Ground-space overlaps and the gap of a 4-state chain with a matrix-product ground state

On an infinite chain with the states |0⟩, |1⟩, |2⟩, |3⟩, Ω has amplitudes ⋯A(s₁)A(s₂)⋯, where
A(0) = [[2,0], [0,2]]
A(1) = [[0,2], [3,0]]
A(2) = [[0,3], [1,0]]
A(3) = [[1,0], [0,−2]]
In H = Σhᵢ, each h projects 2 adjacent sites on the kernel of their density matrix in Ω. Bound the bulk gap Δ.

All bounds are rounded outwards (lower ones down, upper ones up). Percentages come from the printed bounds.

The entries of A(s₁)A(s₂) give the 2-site states that occur in Ω:
(1,1): 4|00⟩ + 2|03⟩ + 6|11⟩ + 2|12⟩ + 9|21⟩ + 3|22⟩ + 2|30⟩ + |33⟩
(1,2): 4|01⟩ + 6|02⟩ + 4|10⟩ − 4|13⟩ + 6|20⟩ − 6|23⟩ + 2|31⟩ + 3|32⟩
(2,1): 6|01⟩ + 2|02⟩ + 6|10⟩ + 3|13⟩ + 2|20⟩ + |23⟩ − 6|31⟩ − 2|32⟩
(2,2): 4|00⟩ − 4|03⟩ + 6|11⟩ + 9|12⟩ + 2|21⟩ + 3|22⟩ − 4|30⟩ + 4|33⟩
They span 4 of 16 dimensions. Products of length 1 span all 2×2 matrices and 2 sites have exactly 4 zero-energy states. So on any longer stretch those differ only by their end indices, and Ω is the infinite chain's only one.

Lower bounds. Let εₘ be the least nonzero level of m consecutive terms with open ends. Terms more than 1 apart commute, so their products are ≥ 0, and ‖h‖ ≤ 1. Squaring the block and adding its translates, as Knabe did, then gives Δ ≥ (mεₘ − 1)/(m − 1). Gosset and Mozgunov's weights j(m + 1 − j) on the terms give (25/21)(ε₄ − 1/5) at m = 4. A semidefinite program also finds a γ for which H² − γH splits into positive m-term pieces and positive distant products, so Δ ≥ γ.
m | largest matrix | εₘ ≥ | Knabe | Gosset–Mozgunov | unknowns in the program | γ | seconds
2 | 32 | 0.4957 | none | none | 42 | 0.1025 | 0.04
3 | 128 | 0.3540 | 0.031 | 3/40 | 930 | 0.1046 | 1
4 | 512 | 0.2675 | 7/300 | 9/112 | – | not run | 0.3

The transfer map E(X) = ΣA(s)XA(s)ᵀ is [[5,13], [10,8]] on X₁₁,X₂₂ and [[2,9], [9,2]] on X₁₂,X₂₁. From (x + 7)(x + 5)(x − 11)(x − 18) = 0 its top eigenvalue is λ = 18, with left eigenvector L = diag(10, 13) and right R = diag(1, 1). The next in modulus is 11, so the correlation length is 2.03.

Inner products of n-site ground states are entries of Eⁿ, here block by block:
E²: [[155,169], [130,194]]; [[85,36], [36,85]]
E³: [[2465,3367], [2590,3242]]; [[494,837], [837,494]]
E⁴: [[45995,58981], [45370,59606]]; [[8521,6120], [6120,8521]]
They fix δ = ‖G_XY G_YZ − G_XYZ‖, where G projects on the zero-energy states of adjacent stretches X, Y, Z. Following Fannes, Nachtergaele and Werner, cover the chain by blocks XY of m terms, s = |X| = |Z| sites apart. Each is at least εₘ(1 − G), and those projectors add up to an operator with gap at least 1 − 2δ. Averaging over the s placements gives Δ ≥ (s/m)εₘ(1 − 2δ):
2+1+2 sites: δ ≤ 0.585, no bound
2+2+2 sites: δ ≤ 0.33, Δ ≥ (2/3)·0.3540·0.34 ≥ 0.0802
3+2+3 sites: δ ≤ 0.358, Δ ≥ (3/4)·0.2675·0.284 ≥ 0.0569
Nachtergaele's martingale method instead sorts an excitation by the leftmost site Z at which it leaves the ground space. If YZ has n sites and m terms, X is infinite and δ√n < 1, then Δ ≥ εₘ(1 − δ√n)²/m:
∞+2+1 sites: δ ≤ 0.305, δ√3 ≤ 0.529, Δ ≥ 0.4957·0.471²/2 ≥ 0.0549
∞+3+1 sites: δ ≤ 0.187, δ√4 ≤ 0.374, Δ ≥ 0.3540·0.626²/3 ≥ 0.0462
∞+4+1 sites: δ ≤ 0.112, δ√5 ≤ 0.251, Δ ≥ 0.2675·0.749²/4 ≥ 0.0375

One site has density matrix [[92,0,0,−32], [0,157,99,0], [0,99,103,0], [−32,0,0,62]]/414. A single mode Σₓe^(ikx)(Oₓ − ⟨O⟩)Ω is orthogonal to Ω, so Δ is at most its energy f/S, where f and S are the Fourier sums over all x of ⟨O₀†HOₓ⟩ and of the connected Cₓ = ⟨O₀†Oₓ⟩. Cₓ and S come from unrounded values. The 9 best distinct bounds from the |s⟩⟨t|, with k the best multiple of π/2 or π/3 for each O:
O | ⟨O⟩ | C₀, C₁, C₂ | f | k | S | Δ ≤
|0⟩⟨1| | 0 | 157/414, 157/1863, 0.0464 | 0.519 − 0.0000264 cos k | 0 | 0.794 | 0.654
|0⟩⟨2| | 0 | 103/414, 103/1863, 0.0247 | 0.340 + 0.0255 cos k | 0 | 0.499 | 0.733
|1⟩⟨0| | 0 | 2/9, 157/1863, 0.0464 | 0.22966 + 0.051131 cos k | 0 | 0.63674 | 0.441
|1⟩⟨3| | 0 | 31/207, −157/3726, 0.0203 | 0.15174 − 0.049269 cos k | π | 673/2277 | 0.681
|2⟩⟨0| | 0 | 2/9, 103/1863, 0.0247 | 0.285 + 0.0674 cos k | 0 | 0.473 | 0.746
|2⟩⟨2| | 103/414 | 0.187, −0.0341, 0.00948 | 0.2746 − 0.02345 cos k | π | 0.2814 | 1.06
|2⟩⟨3| | 0 | 31/207, −103/3726, 0.00941 | 0.191 − 0.0520 cos k | π | 0.238 | 1.03
|3⟩⟨1| | 0 | 157/414, −157/3726, 0.0203 | 0.518 + 0.0225 cos k | π | 797/1518 | 0.944
|3⟩⟨2| | 0 | 103/414, −103/3726, 0.00941 | 0.340 − 0.00749 cos k | π | 0.337 | 1.04
Optimizing a plane wave of one tensor that replaces the A's on 1, 2, 3, 4 sites (12, 48, 192, 768 parameters, 3 s) gives Δ ≤ 0.1060, 0.1060, 0.1060, 0.1060 at k = 0.

So 0.1046 ≤ Δ ≤ 0.1060, a width of 1.3% of the upper bound. Overlapping blocks reach 76% of the upper bound, and the martingale method 52%.